BH₃⁷⁺ as an irregular planar cluster: a two-sided bound from Temple's inequality, with the next level bounded by Sturmians

An electron moves around these fixed nuclei, with positions (x, y, z) in bohr:
  1: charge 5 at (0, 0, 0)
  2: charge 1 at (−0.53, 0.04, 0)
  3: charge 1 at (−0.18, −0.4, 0)
  4: charge 1 at (0.44, −0.05, 0)
E is the ground-state energy. In atomic units, without the constant repulsion between the nuclei, H = −∇²/2 + V, where V is the sum over the nuclei of −(charge)/(distance from the nucleus). Write Δ for ∇².
A variational calculation with many Gaussians gives E ≈ −18.805 (computed). It guides the search, but the proof does not rely on it. The task is to bound E from both sides, without a basis set. Proved bounds are rounded outwards at each step, and the window comes from the printed bounds.

Let E₁ be the next level among states that are even in z, as the lowest one is. On these states (H − E)(H − E₁) ≥ 0, as no level lies between. For a trial state with mean ⟨H⟩ < E₁ and variance σ² = ⟨H²⟩ − ⟨H⟩², that gives
  ⟨H⟩ − σ²/(E₁ − ⟨H⟩) ≤ E ≤ ⟨H⟩ (Temple's inequality).
E₁ may be replaced by a proved lower bound that is still above ⟨H⟩, but not by a variational estimate, which is too high. So first bound E₁ from below.

Let T = (k² − ∇²)/2. By the Birman–Schwinger principle, H has as many levels below −k²/2 as −kT⁻¹V has eigenvalues above k. For one nucleus of charge Z, that operator's eigenvalues are Z/n, and its eigenfunctions are the Sturmians of shell n, which are hydrogen-like orbitals that all have the exponent k. Keep the shells n ≤ N on each nucleus, and raise its other eigenvalues to Z/(N + 1). In the inner product ⟨f|T|g⟩, that gives
  −kT⁻¹V ≤ C + F,
where the number C is the sum of Z/(N + 1) over the nuclei, and F is the sum of Z(1/n − 1/(N + 1)) times the projection on each shell that is kept. F has finite rank, so its eigenvalues are those of a small matrix of the Sturmians' overlaps. These are polynomials times exponentials, such as (1 + kR) exp(−kR) for two 1s Sturmians a distance R apart. If C plus F's second largest eigenvalue on these states is at most k, then E₁ ≥ −k²/2. Here are the smallest such k, rounded up, as shells are added:
  N | size of the matrix | C | k | F's two largest eigenvalues | −k²/2, rounded down
  1 | 4 | 4.000 | 4.51 | 2.758, 0.504 | −10.2
  2 | 16 | 2.667 | 4.09 | 4.001, 1.422 | −8.4
One more step, not shown, raises the bound by less than 5% of its distance from the computed E, so it is not kept. At k = 4.09, the condition was verified in interval arithmetic, which proves E₁ ≥ −8.4.

Terms that are alike share a coefficient, and are written as sums:
  Σ is over all the nuclei
  Σ_A is over nucleus 1
  Σ_B is over nucleus 2
  Σ_C is over nucleus 3
  Σ_D is over nucleus 4
  Σ_K is over the pair (1, 3), 0.44 apart
  Σ_L is over the pair (1, 4), 0.44 apart
  Σ_M is over the pair (1, 2), 0.53 apart
  Σ_N is over the pair (2, 3), 0.56 apart
Inside a sum, a is the electron's distance from the first nucleus and b from the second. So |∇a| = 1 and Δa = 2/a, and c = ∇a·∇b is the cosine of the angle between the directions to the two nuclei. Also r² = x² + y² + z².

Now take ψ = P, with P a combination of Slater-like functions, so that Hψ = VP − ΔP/2. The variance is the mean square of Hψ/ψ − ⟨H⟩, the deviation of the local energy. The tables of regions show where that is large, but do not steer the search. Each round scans a fixed list of functions, with exponents and constants sized from the variational calculation, skipping any that are nearly combinations of those in use. Of the candidates that do not raise ⟨H⟩ too far, it keeps the one that gives the least σ². The others shown are sampled afterwards, favouring a low σ² or ⟨H⟩ but leaving out near-ties with the one kept. These rounds are only computed, and the last state is then treated rigorously.

Using the computed E, draw an exponent at random near 0.9√(−2E), and round it. Start with equal orbitals on all the nuclei, P = Σ(exp(−5.3a)).
Then ⟨H⟩ ≈ −13.8 and σ² ≈ 240. Temple's correction is about 240/5.4 ≈ 44.

Round 1. The variance comes from these regions:
  region | probability | share of σ² | mean deviation there
  within 0.2 of nucleus 1 | 10% | 11% | −15
  within 0.2 of nucleus 2 | 7% | 29% | 19
  within 0.2 of nucleus 3 | 8% | 25% | 14
  within 0.2 of nucleus 4 | 7% | 27% | 17
  in between | 60% | 8% | −3
  over 0.5 from every nucleus | 8% | under 0.5% | −2.6
Some of the candidates have these Laplacians:
  f = Σ_A(a exp(−10a)), Δf = Σ_A((2/a − 40 + 100a) exp(−10a)).
  f = Σ_L(b² exp(−5.3a)), Δf = Σ_L((6 − 10.6b²/a + 28.09b² − 21.2bc) exp(−5.3a)).
  f = Σ_M(exp(−2.65a − 2.65b)), Δf = Σ_M((−5.3/a − 5.3/b + 14.045(1 + c)) exp(−2.65a − 2.65b)).
  f = Σ_L(exp(−5.3a)/(1 + b)), Δf = Σ_L((−10.6/(a(1 + b)) + 28.09/(1 + b) − 2/(b(1 + b)²) + 10.6c/(1 + b)² + 2/(1 + b)³) exp(−5.3a)).
With the coefficients that minimize σ² for each of the 90 candidates, the results include:
  function | its coefficient | ⟨H⟩ | σ²
  Σ_A(a exp(−10a)) | 2.2 | −14.28 | 231
  Σ_L(b² exp(−5.3a)) | 39 | −15.18 | 48.5
  Σ_M(exp(−2.65a − 2.65b)) | 51 | −14.32 | 90.1
  Σ_L(exp(−5.3a)/(1 + b)) | 49 | −18.59 | 7.59
Keep Σ_L(exp(−5.3a)/(1 + b)). Rounded, P = Σ(exp(−5.3a)) + 50 Σ_L(exp(−5.3a)/(1 + b)).
Then ⟨H⟩ ≈ −18.59 and σ² ≈ 7.6. Temple's correction is about 7.6/10 ≈ 0.76.

Round 2. The variance comes from these regions:
  region | probability | share of σ² | mean deviation there
  within 0.2 of nucleus 1 | 36% | 50% | 1.1
  within 0.2 of nucleus 2 | 1% | 3% | −1
  within 0.2 of nucleus 3 | 2% | 4% | −3.7
  within 0.2 of nucleus 4 | 3% | 11% | 4
  in between | 54% | 32% | −0.8
  over 0.5 from every nucleus | 4% | under 0.5% | −0.6
Some of the candidates have these Laplacians:
  f = Σ_M((a − b) exp(−5.3a)), Δf = Σ_M((2/a − 10.6(a − b)/a − 2/b + 10.6(c − 1) + 28.09(a − b)) exp(−5.3a)).
  f = x exp(−5.3√(0.2 + r²))/(0.2 + r²), Δf = (−26.5x/((0.2 + r²)√(0.2 + r²)) − 10x/(0.2 + r²)² + 28.09r²x/(0.2 + r²)² + 26.5r²x/((0.2 + r²)²√(0.2 + r²)) + 8r²x/(0.2 + r²)³) exp(−5.3√(0.2 + r²)).
  f = Σ_N(ab exp(−5a − 5b)), Δf = Σ_N((2a/b + 2b/a − 10a(2 + c) − 10b(2 + c) + 2c + 50ab(1 + c)) exp(−5a − 5b)).
  f = y exp(−10√(0.2 + r²)), Δf = (100r²y/(0.2 + r²) + 10r²y/((0.2 + r²)√(0.2 + r²)) − 50y/√(0.2 + r²)) exp(−10√(0.2 + r²)).
  f = Σ_D(a³ exp(−5.3a)), Δf = Σ_D((12a − 42.4a² + 28.09a³) exp(−5.3a)).
With the coefficients that minimize σ² for each of the 89 candidates, the results include:
  function | its coefficient | ⟨H⟩ | σ²
  Σ_M((a − b) exp(−5.3a)) | 25 | −18.70 | 3.49
  x exp(−5.3√(0.2 + r²))/(0.2 + r²) | −24 | −18.73 | 4.96
  Σ_N(ab exp(−5a − 5b)) | 130 | −18.66 | 6.24
  y exp(−10√(0.2 + r²)) | −190 | −18.59 | 7.47
  Σ_D(a³ exp(−5.3a)) | 19 | −18.58 | 7.00
  Σ_L(b² exp(−5.3a)) | 28 | −18.71 | 3.14
Keep Σ_L(b² exp(−5.3a)). Rounded, P = Σ(exp(−5.3a)) + 60 Σ_L(exp(−5.3a)/(1 + b)) + 30 Σ_L(b² exp(−5.3a)).
Then ⟨H⟩ ≈ −18.71 and σ² ≈ 3.1. Temple's correction is about 3.1/10 ≈ 0.31.

Round 3. The variance comes from these regions:
  region | probability | share of σ² | mean deviation there
  within 0.2 of nucleus 1 | 33% | 40% | 0.2
  within 0.2 of nucleus 2 | 1% | 1% | within ±0.05
  within 0.2 of nucleus 3 | 2% | 8% | −3.1
  within 0.2 of nucleus 4 | 2% | 8% | 1.9
  in between | 56% | 27% | −0.4
  over 0.5 from every nucleus | 6% | 16% | 2.5
Some of the candidates have these Laplacians:
  f = Σ_K((a − b) exp(−5.3a)), Δf = Σ_K((2/a − 10.6(a − b)/a − 2/b + 10.6(c − 1) + 28.09(a − b)) exp(−5.3a)).
  f = Σ_A(a² exp(−15a)), Δf = Σ_A((6 − 90a + 225a²) exp(−15a)).
  f = Σ_A(a³ exp(−5.3a)), Δf = Σ_A((12a − 42.4a² + 28.09a³) exp(−5.3a)).
  f = Σ_K((a + b)² exp(−2.65a − 2.65b)), Δf = Σ_K((4(a + b)/a − 5.3(a + b)²/a + 4(a + b)/b − 5.3(a + b)²/b + 4(1 + c) − 21.2(1 + c)(a + b) + 14.045(1 + c)(a + b)²) exp(−2.65a − 2.65b)).
  f = Σ_K(exp(−2.65a − 2.65b)), Δf = Σ_K((−5.3/a − 5.3/b + 14.045(1 + c)) exp(−2.65a − 2.65b)).
With the coefficients that minimize σ² for each of the 88 candidates, the results include:
  function | its coefficient | ⟨H⟩ | σ²
  Σ_K((a − b) exp(−5.3a)) | 19 | −18.755 | 1.38
  Σ_A(a² exp(−15a)) | 250 | −18.726 | 2.16
  Σ_A(a³ exp(−5.3a)) | −28 | −18.742 | 2.63
  Σ_K((a + b)² exp(−2.65a − 2.65b)) | no gain (meaning under about 1%)
  Σ_K(exp(−2.65a − 2.65b)) | 35 | −18.760 | 1.31
Keep Σ_K(exp(−2.65a − 2.65b)). Rounded, P = Σ(exp(−5.3a)) + 200 Σ_L(exp(−5.3a)/(1 + b)) + 80 Σ_L(b² exp(−5.3a)) + 30 Σ_K(exp(−2.65a − 2.65b)).
Then ⟨H⟩ ≈ −18.76 and σ² ≈ 1.3. Temple's correction is about 1.3/10 ≈ 0.13.

Round 4. The variance comes from these regions:
  region | probability | share of σ² | mean deviation there
  within 0.2 of nucleus 1 | 32% | 30% | −0.1
  within 0.2 of nucleus 2 | 1% | 9% | −2.4
  within 0.2 of nucleus 3 | 3% | 3% | 0.8
  within 0.2 of nucleus 4 | 2% | 5% | 0.7
  in between | 56% | 28% | −0.2
  over 0.5 from every nucleus | 6% | 25% | 2.1
Some of the candidates have these Laplacians:
  f = Σ_M((b² − a²) exp(−10b)), Δf = Σ_M((20a²/b − 60b − 100a² + 40ac + 100b²) exp(−10b)).
  f = Σ_M(exp(−5.3a − 2.65b)), Δf = Σ_M((−10.6/a − 5.3/b + 7.0225(5 + 4c)) exp(−5.3a − 2.65b)).
  f = Σ_A(a² exp(−10a)), Δf = Σ_A((6 − 60a + 100a²) exp(−10a)).
  f = Σ_M(exp(−2.65a − 2.65b)/(a + b)), Δf = Σ_M((−5.3/(a(a + b)) − 5.3/(b(a + b)) + 14.045(1 + c)/(a + b) − 2/(a(a + b)²) − 2/(b(a + b)²) + 10.6(1 + c)/(a + b)² + 4(1 + c)/(a + b)³) exp(−2.65a − 2.65b)).
  f = Σ_K(exp(−1.06a − 4.24b)), Δf = Σ_K((−2.12/a − 8.48/b + 1.1236(17 + 8c)) exp(−1.06a − 4.24b)).
With the coefficients that minimize σ² for each of the 87 candidates, the results include:
  function | its coefficient | ⟨H⟩ | σ²
  Σ_M((b² − a²) exp(−10b)) | −68 | −18.761 | 1.22
  Σ_M(exp(−5.3a − 2.65b)) | 170 | −18.786 | 0.822
  Σ_A(a² exp(−10a)) | 170 | −18.765 | 1.15
  Σ_M(exp(−2.65a − 2.65b)/(a + b)) | −21 | −18.777 | 0.889
  Σ_K(exp(−1.06a − 4.24b)) | −7.2 | −18.769 | 0.940
Keep Σ_M(exp(−5.3a − 2.65b)). Rounded, P = Σ(exp(−5.3a)) + 600 Σ_L(exp(−5.3a)/(1 + b)) + 140 Σ_L(b² exp(−5.3a)) + 120 Σ_K(exp(−2.65a − 2.65b)) + 200 Σ_M(exp(−5.3a − 2.65b)).
Then ⟨H⟩ ≈ −18.787 and σ² ≈ 0.83. Temple's correction is about 0.83/10 ≈ 0.083.

Round 5. The variance comes from these regions:
  region | probability | share of σ² | mean deviation there
  within 0.2 of nucleus 1 | 33% | 36% | 0.2
  within 0.2 of nucleus 2 | 1% | 3% | −0.1
  within 0.2 of nucleus 3 | 3% | 11% | 1.2
  within 0.2 of nucleus 4 | 2% | 7% | 0.3
  in between | 56% | 33% | −0.2
  over 0.5 from every nucleus | 5% | 10% | 0.9
Some of the candidates have these Laplacians:
  f = Σ_B(exp(−5.3a)/(0.3 + a)), Δf = Σ_B((−10.6/(a(0.3 + a)) + 28.09/(0.3 + a) − 2/(a(0.3 + a)²) + 10.6/(0.3 + a)² + 2/(0.3 + a)³) exp(−5.3a)).
  f = exp(−5.3√(0.05 + r²)), Δf = (28.09r²/(0.05 + r²) + 5.3r²/((0.05 + r²)√(0.05 + r²)) − 15.9/√(0.05 + r²)) exp(−5.3√(0.05 + r²)).
  f = exp(−5.3√(0.2 + r²)), Δf = (28.09r²/(0.2 + r²) + 5.3r²/((0.2 + r²)√(0.2 + r²)) − 15.9/√(0.2 + r²)) exp(−5.3√(0.2 + r²)).
  f = Σ_C(a² exp(−15a)), Δf = Σ_C((6 − 90a + 225a²) exp(−15a)).
With the coefficients that minimize σ² for each of the 86 candidates, the results include:
  function | its coefficient | ⟨H⟩ | σ²
  Σ_B(exp(−5.3a)/(0.3 + a)) | −1.5 | −18.784 | 0.787
  exp(−5.3√(0.05 + r²)) | 23 | −18.793 | 0.490
  Σ_A(a² exp(−10a)) | 410 | −18.793 | 0.621
  exp(−5.3√(0.2 + r²)) | 89 | −18.793 | 0.529
  Σ_C(a² exp(−15a)) | no gain
Keep exp(−5.3√(0.05 + r²)). Rounded, P = Σ(exp(−5.3a)) + 270 Σ_L(exp(−5.3a)/(1 + b)) + 60 Σ_L(b² exp(−5.3a)) + 40 Σ_K(exp(−2.65a − 2.65b)) + 90 Σ_M(exp(−5.3a − 2.65b)) + 23 exp(−5.3√(0.05 + r²)).
Then ⟨H⟩ ≈ −18.793 and σ² ≈ 0.50. Temple's correction is about 0.50/10 ≈ 0.050.

Round 6. The variance comes from these regions:
  region | probability | share of σ² | mean deviation there
  within 0.2 of nucleus 1 | 33% | 24% | within ±0.05
  within 0.2 of nucleus 2 | 1% | 3% | 0.1
  within 0.2 of nucleus 3 | 3% | 2% | −0.1
  within 0.2 of nucleus 4 | 2% | 12% | 0.6
  in between | 56% | 44% | −0.1
  over 0.5 from every nucleus | 5% | 15% | 0.9
Some of the candidates have these Laplacians:
  f = Σ_L(exp(−2.65a − 5.3b)), Δf = Σ_L((−5.3/a − 10.6/b + 7.0225(5 + 4c)) exp(−2.65a − 5.3b)).
  f = Σ_M(ab exp(−2.65a − 2.65b)), Δf = Σ_M((2a/b + 2b/a − 5.3a(2 + c) − 5.3b(2 + c) + 2c + 14.045ab(1 + c)) exp(−2.65a − 2.65b)).
  f = Σ_D(exp(−10a)), Δf = Σ_D((100 − 20/a) exp(−10a)).
  f = Σ_A(exp(−5.3a)/(1 + a)), Δf = Σ_A((−10.6/(a(1 + a)) + 28.09/(1 + a) − 2/(a(1 + a)²) + 10.6/(1 + a)² + 2/(1 + a)³) exp(−5.3a)).
With the coefficients that minimize σ² for each of the 85 candidates, the results include:
  function | its coefficient | ⟨H⟩ | σ²
  Σ_L(exp(−2.65a − 5.3b)) | −3.0 | −18.792 | 0.474
  y exp(−10√(0.2 + r²)) | −460 | −18.793 | 0.476
  Σ_M(ab exp(−2.65a − 2.65b)) | −140 | −18.797 | 0.326
  Σ_D(exp(−10a)) | no gain
  Σ_A(exp(−5.3a)/(1 + a)) | 33 | −18.799 | 0.221
Keep Σ_A(exp(−5.3a)/(1 + a)). Rounded, P = Σ(exp(−5.3a)) + 50 Σ_L(exp(−5.3a)/(1 + b)) + 6 Σ_L(b² exp(−5.3a)) + 13 Σ_K(exp(−2.65a − 2.65b)) + 20 Σ_M(exp(−5.3a − 2.65b)) + 28 exp(−5.3√(0.05 + r²)) + 33 Σ_A(exp(−5.3a)/(1 + a)).
Then ⟨H⟩ ≈ −18.799 and σ² ≈ 0.23. Temple's correction is about 0.23/10 ≈ 0.023.

Round 7. The variance comes from these regions:
  region | probability | share of σ² | mean deviation there
  within 0.2 of nucleus 1 | 34% | 25% | 0.15
  within 0.2 of nucleus 2 | 1% | 3% | −0.6
  within 0.2 of nucleus 3 | 3% | 14% | 0.2
  within 0.2 of nucleus 4 | 2% | 11% | −0.8
  in between | 56% | 34% | −0.11
  over 0.5 from every nucleus | 4% | 13% | 0.6
Some of the candidates have these Laplacians:
  f = Σ_N(exp(−5a − 5b)), Δf = Σ_N((−10/a − 10/b + 50 + 50c) exp(−5a − 5b)).
  f = Σ_L((a² − b²) exp(−15a)), Δf = Σ_L((−90a + 30b²/a + 225a² − 225b² + 60bc) exp(−15a)).
  f = Σ_K((a − b)² exp(−2.65a − 2.65b)), Δf = Σ_K((4(a − b)/a − 5.3(a − b)²/a − 4(a − b)/b − 5.3(a − b)²/b + 4(1 − c) + 14.045(1 + c)(a − b)²) exp(−2.65a − 2.65b)).
With the coefficients that minimize σ² for each of the 84 candidates, the results include:
  function | its coefficient | ⟨H⟩ | σ²
  Σ_K(exp(−1.06a − 4.24b)) | −3.7 | −18.8018 | 0.123
  Σ_N(ab exp(−5a − 5b)) | 75 | −18.8002 | 0.177
  Σ_N(exp(−5a − 5b)) | no gain
  Σ_L((a² − b²) exp(−15a)) | −2.7 | −18.7995 | 0.215
  Σ_K((a − b)² exp(−2.65a − 2.65b)) | −12 | −18.8017 | 0.129
Keep Σ_K(exp(−1.06a − 4.24b)). Rounded, P = Σ(exp(−5.3a)) + 33 Σ_L(exp(−5.3a)/(1 + b)) + 3 Σ_L(b² exp(−5.3a)) + 17 Σ_K(exp(−2.65a − 2.65b)) + 14 Σ_M(exp(−5.3a − 2.65b)) + 19 exp(−5.3√(0.05 + r²)) + 26 Σ_A(exp(−5.3a)/(1 + a)) − 4 Σ_K(exp(−1.06a − 4.24b)).
Then ⟨H⟩ ≈ −18.802 and σ² ≈ 0.12. Temple's correction is about 0.12/10 ≈ 0.012.
One more round still finds a gain, but only seven rounds were planned, so stop here.

For the last state kept, integration with interval arithmetic on boxes, with separate bounds at the nuclei and far away, gives −18.8027 ≤ ⟨H⟩ ≤ −18.8007 and σ² ≤ 0.125. Temple's correction is at most 0.125/10.4 ≤ 0.0121, which proves −18.8148 ≤ E ≤ −18.8007, a window of 0.014.